Heat-bath dynamics of the paths of a 3-state Markov chain

A doubly infinite sequence of the letters a, b, c is a stationary Markov chain, whose transition matrix is [[3,1,0], [2,1,1], [0,1,3]]/4. At rate 1 each site is redrawn given all the others. Bound the generator's gap Δ in equilibrium.

All bounds are rounded outwards (lower ones down, upper ones up). The percentage width comes from the printed bounds, as does the factor after “at least”, which is rounded down.

Minus the generator is H = Σhᵢ, with projectors hᵢ = 1 − (conditional average over site i). In each context, with a dot for that site, the odds of a:b:c are
9:2:0 in a·a
3:1:0 in a·b b·a
2:1:1 in b·b
0:1:3 in b·c c·b
0:1:9 in c·c
Elsewhere its value is forced.
The moves connect all fillings of 2 or more sites, so only constants are invariant.

Path coupling gives Δ ≥ κ if a one-site difference between two copies always heals faster, by κ, than it spreads. The same update rule extends to forbidden configurations, so the copies may pass through those. The difference heals at rate 1, and spreads at the total variation by which it shifts a neighbour's law. When the site beyond is a, b, c, that is:
difference | either side | worst total
a/b | 3/44, 1/4, 3/4 | 3/2
a/c | 9/11, 3/4, 9/10 | 9/5
b/c | 3/4, 1/2, 3/20 | 3/2
So κ = 1 − 9/5 = −4/5, which fails.

On 2 free sites (in parentheses) between fixed ones, the slowest blocks of H are
a(aa,ab,ba,bb,bc)b (and 1 more with this spectrum): [[19,−11,−8,0,0], [−33,44,0,−11,0], [−36,0,58,−11,−11], [0,−33,−22,66,−11], [0,0,−22,−11,33]]/44, characteristic polynomial x(x − 1)(x − 2)(44x² − 88x + 35), eigenvalues 0, (22 − 3√11)/22, 1, (22 + 3√11)/22, 2
a(ab,bb,bc)c (and 1 more with this spectrum): [[1,−1,0], [−3,6,−3], [0,−1,1]]/4, eigenvalues 0, 1/4, 7/4
b(aa,ab,ba,bb,bc,cb,cc)b: [[2,−1,−1,0,0,0,0], [−3,5,0,−1,0,−1,0], [−3,0,5,−1,−1,0,0], [0,−2,−2,6,−1,−1,0], [0,0,−2,−1,6,0,−3], [0,−2,0,−1,0,6,−3], [0,0,0,0,−1,−1,2]]/4, eigenvalues 0, 1/4, 1 (×2), 7/4, 2 (×2)
b(ab,bb,bc,cb,cc)c (and 1 more with this spectrum): [[10,−5,0,−5,0], [−10,30,−15,−5,0], [0,−5,20,0,−15], [−10,−5,0,33,−18], [0,0,−5,−2,7]]/20, characteristic polynomial x(x − 1)(x − 2)(20x² − 40x + 11), eigenvalues 0, (10 − 3√5)/10, 1, (10 + 3√5)/10, 2

The transfer matrix on a, b, c is [[3,1,0], [2,1,1], [0,1,3]]/4. From x(4x − 3)(x − 1) = 0 its top eigenvalue is 1, with left vector (2, 1, 1) and right (1, 1, 1). So P(aa) = 3/8, P(ab) = 1/8, P(ba) = 1/8, P(bb) = 1/16, P(bc) = 1/16, P(cb) = 1/16, P(cc) = 3/16.

Upper bounds. A test function Σₓe^(ikx)uₓ gives Δ ≤ f/S, its Dirichlet form over its variance, per site. Below, [w] is 1 where the string w occurs and 0 elsewhere. For u = [a] − [c] at k = 0, f sums probability × rate × |change|² over one direction of each move that contributes: a(b→a)a 1/16 × 9/11 × 1; a(b→a)b 1/32 × 3/4 × 1; b(b→a)a 1/32 × 3/4 × 1; b(b→a)b 1/64 × 1/2 × 1; b(c→a)b 1/64 × 1/2 × 4; b(c→b) 1/16 × 1/4 × 1; c(c→b)b 3/64 × 1/4 × 1; c(c→b)c 9/64 × 1/10 × 1. S is the Fourier sum of the covariances at all distances. The best few distinct bounds from each length of string, with k the best multiple of π/2 or π/3 for each u:
u | mean | covariance at distance 0, 1, … | k | S | f | Δ ≤
[a] | 1/2 | 1/4, 1/8, 3/32 | 0 | 5/4 | 5/44 | 1/11
[c] | 1/4 | 3/16, 1/8, 3/32 | 0 | 19/16 | 63/1280 | 63/1520
[a] − [c] | 1/4 | 11/16, 1/2, 3/8 | 0 | 75/16 | 0.1785 | 0.0381
[b] − [c] | 0 | 1/2, 1/8, 3/32 | 0 | 3/2 | 983/3520 | 0.187
[aa] | 3/8 | 15/64, 9/64, 9/128 | 0 | 69/64 | 177/704 | 59/253
[cc] | 3/16 | 39/256, 27/256, 9/128 | 0 | 237/256 | 51/640 | 34/395
[aaa] | 9/32 | 207/1024, 135/1024, 81/1024 | 0 | 963/1024 | 1053/2816 | 0.398
[ccc] | 9/64 | 495/4096, 351/4096, 243/4096 | 0 | 2979/4096 | 567/5120 | 0.153
Optimizing u on 2, 3, 4, 5, 6 sites (4, 10, 24, 58, 140 parameters, 0.08 s) gives Δ ≤ 0.0305, 0.0256, 0.0248, 0.0246, 0.0245 at k = 0.

Lower bounds. Let εₘ be the least nonzero level of m consecutive terms with the worst fixed boundary. Terms more than 1 apart commute, so their products are ≥ 0, and ‖h‖ ≤ 1. Squaring the block and adding its translates, as Knabe did, then gives Δ ≥ (mεₘ − 1)/(m − 1), which no length below makes positive. More flexibly, a semidefinite program makes Σᵢⱼhᵢhⱼ/(m − |i − j|) − γΣhᵢ/m + Y⊗1 − 1⊗Y ≥ 0 on the block, where Y acts on the excited states of m − 1 terms, within each class of strings that they connect. Over all translates Y cancels and only distant products are missing, so H² ≥ γH and Δ ≥ γ.
m | largest matrix | εₘ ≥ | that boundary | unknowns in Y | γ | seconds
2 | 7 | 1/4 | a…c | 9 | fails (≈ −0.49) | 0.02
3 | 17 | 0.1258 | b…b | 79 | fails (≈ −0.073) | 0.03
4 | 41 | 0.0850 | b…b | 528 | 0.00534 | 0.1
5 | 99 | 0.0661 | b…b | 3244 | 0.0182 | 7
6 | 239 | 0.0555 | b…b | – | not run | 0.1

What mattered at m = 4. Each version of that inequality is limited by a worst block state (uncertified), whose products at distance 0, 1, … add up to about the best γ, in units of its energy. With Y = 0 it has 15, 35, 35, 15% of its energy on successive terms, whereas Y forces equal shares.
version | % of its energy in the leading contexts | products by distance | γ
Y = 0 | b·b: 46, b·c: 14, c·b: 14, c·c: 10, the rest: 16 | 1.000, −1.272, 0.089, 0.004 | none
no products beyond distance 1 | b·b: 41.2, b·c: 15.4, c·b: 15.4, a·b: 8.9, the rest: 19.1 | 1.000, −1.224 | none
full | b·b: 36, b·c: 15, c·b: 15, c·c: 11, the rest: 23 | 1.0000, −1.0389, 0.0420, 0.0023 | 0.00534

So 0.0182 ≤ Δ ≤ 0.0245, a width of 26% of the upper bound. The level ε₆ exceeds Δ by a factor of at least 2.2.